Is the CCSD density matrix that of any state? Trisilane (H₃SiSiH₂SiH₃) with Si–Si at 3.3 Å, (8e, 8o)

The model geometry is C2v, with these bond lengths in Å: Si1–Si2, Si2–Si3 2.31; Si1–H1, Si1–H2, Si3–H7, Si3–H8 1.47; Si1–H3, Si3–H6 1.46; Si2–H4, Si2–H5 1.47. Angles: Si3–Si2–Si1 116°, H4–Si2–Si1 109°, H3–Si1–Si2 114°, H1–Si1–Si2 112°. Dihedrals: H1–Si1–Si2–Si3 −59°, Si3–Si2–Si1–H3 180°, H4–Si2–Si1–H3 about −57°. From there Si1–Si2 and Si2–Si3 are set to 3.3 Å, the pieces moving rigidly. H is the Coulomb Hamiltonian of 8 electrons in the 8 natural orbitals of a ¹A₁ CASSCF/6-31G solution, with 21 inner orbitals (9 a₁, 2 a₂, 4 b₁, 6 b₂) kept full. This finite model is defined by its integrals in double precision, and its lower bounds say nothing about the continuum.

Orbitals (C2v labels; main atomic weights):
1 (b₂), 2 (a₁): σ(Si1–H3, Si3–H6); H3/H6 1s 51%, Si1/Si3 3p 35%
3 (a₁): σ(Si–Si); Si2 3p 37%, Si1/Si3 3p 34%
4 (b₂): σ(Si–Si); Si1/Si3 3p 47%, Si2 3p 42%
5 (a₁): σ*(Si–Si); Si1/Si3 3p 44%, Si2 3p 22%, Si2 3s 16%
6 (b₂): σ*(Si–Si); Si2 3p 58%, Si1/Si3 3p 29%
7 (a₁): σ*(Si1–H3, Si3–H6); H3/H6 1s 44%, Si1/Si3 3p 41%
8 (b₂): σ*(Si1–H3, Si3–H6); H3/H6 1s 45%, Si1/Si3 3p 42%

The determinant Φ with occupations |22220000⟩ lies at −871.1166 hartree. E is H's lowest singlet eigenvalue, in millihartree (mEh) from there, and −E will be called the correlation energy. Which positivity conditions do the CCSD moments break, and does that take the CCSD energy below E?

Energy bounds are rounded outwards (lower ones down, upper ones up), and the Hartree–Fock, MP2, CCSD and CCSD(T) energies towards E. The bounds' gaps, and the percentages that follow, come from the printed numbers.

⟨H⟩ is linear in the one- and two-electron density matrices (the moments), so its minimum under conditions that every state obeys is a lower bound, here certified in interval arithmetic. The minimizing moments are called the optimum. With annihilators a, occupations n = a†a and their total N, ⟨B†B⟩ ≥ 0 for any linear combination B of monomials aa (D), a†a† (Q) or a†a (G). For aaa (T1) or a†aa (T2), the three-electron terms cancel in ⟨B†B + BB†⟩ ≥ 0. The moments are spin-invariant, and obey the sum rules ⟨X(N − 8)⟩ = ⟨XS_z⟩ = 0 for X = 1 or a†a.

Full CI (900 ¹A₁ functions) gives a state Ψ with the leading weights |22220000⟩ 0.843, |22111100⟩ 0.054, |22022000⟩ 0.027, |22202000⟩ 0.026, |22200200⟩ 0.018, |11220011⟩ 0.0078. Ψ proves E ≤ −87.805 and is numerically exact, so a lower bound's gap to that is its own slack. MP2, CCSD (iterated from the CISD amplitudes) and CCSD(T) are floating-point values for the same H, on the restricted Hartree–Fock solution that Φ relaxes to. Its HOMO–LUMO gap is 0.31 hartree. In mEh from Φ, it lies at −0.269, MP2 at −50.457, CCSD at −86.594 and CCSD(T) at −87.265.

The CCSD moments are symmetrized matrix elements between its left (Λ) and right states. They obey the sum rules and give its energy, but since the two states differ, squares need not be positive. Like the optima, they are uncertified. In this selection, n with no arrow counts both spins, and S is an orbital's spin.
rounded mean of | Ψ | CCSD | DQG+T1+T2 | DQG
n₁, n₂ | 1.977 | 1.978 | 1.977 | 1.976
n₃ | 1.873 | 1.878 | 1.873 | 1.866
n₄ | 1.841 | 1.851 | 1.841 | 1.837
n₅ | 0.177 | 0.167 | 0.177 | 0.183
n₆ | 0.110 | 0.106 | 0.111 | 0.117
n₇ | 0.022 | 0.022 | 0.022 | 0.023
n₈ | 0.022 | 0.021 | 0.022 | 0.023
a†₅↑a†₅↓a₃↓a₃↑ | −0.162 | −0.160 | −0.163 | −0.184
a†₅↑a†₅↓a₄↓a₄↑ | −0.154 | −0.150 | −0.153 | −0.150
a†₆↑a†₆↓a₄↓a₄↑ | −0.138 | −0.135 | −0.138 | −0.159
S₃·S₄ | −0.041 | −0.043 | −0.041 | −0.038
S₅·S₆ | −0.041 | −0.043 | −0.041 | −0.041

An eigenvalue is the least value of a condition's mean square over B with coefficients of norm 1. For the CCSD moments:
condition | eigenvalue | its operator B
D | −0.00074 | 0.98 a₆↓a₆↑ + 0.13 a₄↓a₄↑ − 0.10 a₅↓a₅↑ + …
Q | −0.00061 | 0.97 a†₃↑a†₃↓ + 0.15 a†₅↑a†₅↓ − 0.12 a†₄↑a†₄↓ + …
G | −0.0010 | 0.64 a†₃↑a₆↑ + 0.64 a†₃↓a₆↓ + 0.25 a†₄↑a₅↑ + 0.25 a†₄↓a₅↓ + 0.11 a†₅↑a₄↑ + …
T1 | −0.00004 | 0.50 a₆↓a₆↑a₄↑ + 0.50 a₆↓a₅↑a₃↑ − 0.26 a₆↑a₅↓a₃↑ − 0.24 a₆↑a₃↓a₃↑ − 0.23 a₆↑a₅↑a₃↓ + …
T2 | −0.0019 | 0.44 n₆↓a₅↑ + 0.30 n₅↓a₅↑ + 0.29 a†₄↑a₆↑a₃↑ + 0.29 n₆↑a₅↑ + 0.27 a†₄↓a₆↑a₃↓ + …

CCSD violates D, for example on orbitals 3, 4 [σ(Si–Si)] and 6 [σ*(Si–Si)]. Take B₁ = a₃↓a₃↑, B₂ = a₄↓a₄↑ and B₃ = a₆↓a₆↑.
rounded mean of | Ψ | CCSD
B₁†B₁ = n₃↑n₃↓ | 0.9080 | 0.9096
B₂†B₂ = n₄↑n₄↓ | 0.8918 | 0.8960
B₃†B₃ = n₆↑n₆↓ | 0.0263 | 0.0231
B₁†B₂ = a†₃↑a†₃↓a₄↓a₄↑ | 0.0338 | 0.0351
B₁†B₃ = a†₃↑a†₃↓a₆↓a₆↑ | −0.0573 | −0.0612
B₂†B₃ = a†₄↑a†₄↓a₆↓a₆↑ | −0.1375 | −0.1347
For B = B₁ + 2B₂ + 13B₃, the last column gives ⟨B†B⟩ = 0.9096 + 4×0.8960 + 169×0.0231 + 4×0.0351 − 26×0.0612 − 52×0.1347 = −0.0577, against 0.4153 in Ψ.

CCSD violates Q, for example on orbitals 3 [σ(Si–Si)] and 5, 6 [σ*(Si–Si)]. Take B₁ = a†₆↑a†₆↓, B₂ = a†₅↑a†₅↓ and B₃ = a†₃↑a†₃↓.
rounded mean of | Ψ | CCSD
B₁†B₁ = (1−n₆↑)(1−n₆↓) = 1 − n₆↑ − n₆↓ + n₆↑n₆↓ | 0.9158 | 0.9176
B₂†B₂ = (1−n₅↑)(1−n₅↓) = 1 − n₅↑ − n₅↓ + n₅↑n₅↓ | 0.8820 | 0.8862
B₃†B₃ = (1−n₃↑)(1−n₃↓) = 1 − n₃↑ − n₃↓ + n₃↑n₃↓ | 0.0348 | 0.0318
B₁†B₂ = a₆↓a₆↑a†₅↑a†₅↓ = a†₅↑a†₅↓a₆↓a₆↑ | 0.0306 | 0.0323
B₁†B₃ = a₆↓a₆↑a†₃↑a†₃↓ = a†₃↑a†₃↓a₆↓a₆↑ | −0.0573 | −0.0612
B₂†B₃ = a₅↓a₅↑a†₃↑a†₃↓ = a†₃↑a†₃↓a₅↓a₅↑ | −0.1620 | −0.1601
For B = B₁ + 3B₂ + 16B₃, the last column gives ⟨B†B⟩ = 0.9176 + 9×0.8862 + 256×0.0318 + 6×0.0323 − 32×0.0612 − 96×0.1601 = −0.1000, against 0.5606 in Ψ.

CCSD violates G, for example on orbitals 3, 4 [σ(Si–Si)] and 5, 6 [σ*(Si–Si)]. Take B₁ = a†₆↑a₃↓, B₂ = a†₅↑a₄↓ and B₃ = a†₃↑a₆↓.
rounded mean of | Ψ | CCSD
B₁†B₁ = n₃↓(1−n₆↑) = n₃↓ − n₃↓n₆↑ | 0.9043 | 0.9055
B₂†B₂ = n₄↓(1−n₅↑) = n₄↓ − n₄↓n₅↑ | 0.8792 | 0.8830
B₃†B₃ = (1−n₃↑)n₆↓ = n₆↓ − n₃↑n₆↓ | 0.0229 | 0.0194
B₁†B₂ = a†₃↓a₆↑a†₅↑a₄↓ = −a†₃↓a†₅↑a₆↑a₄↓ | 0.0264 | 0.0275
B₁†B₃ = a†₃↓a₆↑a†₃↑a₆↓ = −a†₃↑a†₃↓a₆↓a₆↑ | 0.0573 | 0.0612
B₂†B₃ = a†₄↓a₅↑a†₃↑a₆↓ = −a†₃↑a†₄↓a₆↓a₅↑ | 0.1228 | 0.1202
For B = B₁ + 2B₂ − 14B₃, the last column gives ⟨B†B⟩ = 0.9055 + 4×0.8830 + 196×0.0194 + 4×0.0275 − 28×0.0612 − 56×0.1202 = −0.0949, against 0.5339 in Ψ.

The lower bounds L are:
conditions | L | gap over −E | seconds
DQ | −857.522 | 877% | 0.3
DQG | −91.492 | 4.2% | 0.4
DQG+T1 | −88.691 | 1.0% | 0.9
DQG+T1+T2 | −87.884 | 0.090% | 6.4
Each comes with an identity ⟨H⟩ − L = a sum of squares, which holds for any moments that obey the sum rules. Split by condition, the certificates found give, in mEh:
certificate | moments | D | Q | G | T1 | T2 | rounding | ⟨H⟩ − L
DQ | Ψ | 374.905 | 394.811 | – | – | – | 0.001 | 769.717
DQ | CCSD | 375.035 | 395.894 | – | – | – | −0.001 | 770.928
DQG | Ψ | 0.592 | 0.241 | 2.853 | – | – | 0.001 | 3.687
DQG | CCSD | 0.572 | 0.349 | 3.977 | – | – | 0.000 | 4.898
DQG+T1 | Ψ | 0.092 | 0.019 | 0.315 | 0.458 | – | 0.002 | 0.886
DQG+T1 | CCSD | 0.206 | 0.152 | 0.971 | 0.768 | – | 0.000 | 2.097
DQG+T1+T2 | Ψ | 0.005 | 0.006 | 0.012 | 0.009 | 0.047 | 0.000 | 0.079
DQG+T1+T2 | CCSD | 0.088 | 0.079 | 0.061 | 0.065 | 0.997 | 0.000 | 1.290

CCSD is at least 1.211 mEh above E (about 1.4% of −E), although no state has its moments. CCSD(T) is at least 0.540 mEh above E (about 0.61% of −E). MP2 is at least 37.348 mEh above E (about 43% of −E).